Inner projections for two anyons with statistics parameter 1/3 in a trap, with dipolar repulsion

Two anyons in a plane gain the phase exp(iπα), α = 1/3, on exchange, and their wavefunction vanishes at contact. They have H = ½(p₁² + p₂² + r₁² + r₂²) + V in oscillator units, with V = 5/r³ at distance r. E is the second level with relative angular momentum α and an unexcited centre of mass.

Bounds are rounded outwards (lower ones down, upper ones up). Gaps come from the printed numbers.

Write the state as f(r) times the free r^(1/3) exp(−r²/4). On f, H = 7/3 + K + V, and means ⟨…⟩ have the weight r^(5/3) exp(−r²/2). Here Krᵏ = k rᵏ − k(k + 2/3) rᵏ⁻², so Kr = −(5/3)/r + r, Kr² = −16/3 + 2r² and Kr³ = −11r + 3r³. Its levels are 0, 2, 4, 6, … ⟨Krᵏ⟩ = 0 and ⟨r⟩ = μ = √2 Γ(11/6)/Γ(4/3) ≈ 1.489719 give ⟨r⁻¹⟩ = (3/5)μ, ⟨r²⟩ = 8/3, ⟨r³⟩ = (11/3)μ, ⟨r⁴⟩ = 112/9, ⟨r⁵⟩ = (187/9)μ, ⟨r⁶⟩ = 2240/27, ⟨r⁷⟩ = (4301/27)μ, ⟨r⁸⟩ = 58240/81 and ⟨r⁹⟩ = (124729/81)μ.

Schwarz's inequality gives V ≥ |g⟩⟨g|/⟨g²/V⟩ for any g. Choosing g = (K − ε)f makes this weaker repulsion solvable: it lifts as many of K's levels above ε as the quadratic form G = ⟨fg⟩ + ⟨g²/V⟩ has negative directions. Try f = 1 − (3/8)r², with Kf = 2 − (3/4)r² and 1/V = r³/5:
⟨f²⟩ = ⟨1 − (3/4)r² + (9/64)r⁴⟩ = 1 − 2 + 7/4 = 3/4
⟨r³f²⟩ = ⟨r³ − (3/4)r⁵ + (9/64)r⁷⟩ = (11/3)μ − (187/12)μ + (4301/192)μ = (671/64)μ.
So G ≈ 3.1238(ε − 2)² − 0.75000(ε − 2), negative from 2.000 to 2.240. Hence E − 7/3 ≥ 2.240.

At ε = 3.553, one of two levels must be lifted:
f = 1 − 3.505r + 5.918r² − 1.875r³
g ≈ 5.84167/r − 35.1157 + 29.5733r − 9.19065r² + 1.03688r³ (used unrounded)
⟨fg⟩ ≈ −8.58972
⟨g²/V⟩ ≈ 8.58830.
G ≈ −0.00142 < 0, so E − 7/3 ≥ 3.553. Bazley's projection on 2, 3, 4, 8 and 16 of K's eigenfunctions gives 2.721, 3.419, 3.544, 3.5725 and 3.5731.

Building f from the first n of 1, r, r², …, with Rayleigh–Ritz in r, r², r³, …, encloses E − 7/3. Gaps are relative to V's shift of this level, about 1.58.
n | lower | upper | gap | time
3 | 2.97 | 3.60 | 40% | 10 ms
4 | 3.553 | 3.581 | 1.8% | 10 ms
6 | 3.5747 | 3.5766 | 0.12% | 20 ms
8 | 3.57482 | 3.57529 | 0.030% | 40 ms
12 | 3.575098 | 3.575136 | 0.0024% | 70 ms
16 | 3.5751245 | 3.5751279 | 0.00022% | 0.13 s
24 | 3.57512511 | 3.57512525 | 8.9×10⁻⁶% | 0.25 s
So 5.90845844 ≤ E ≤ 5.90845859.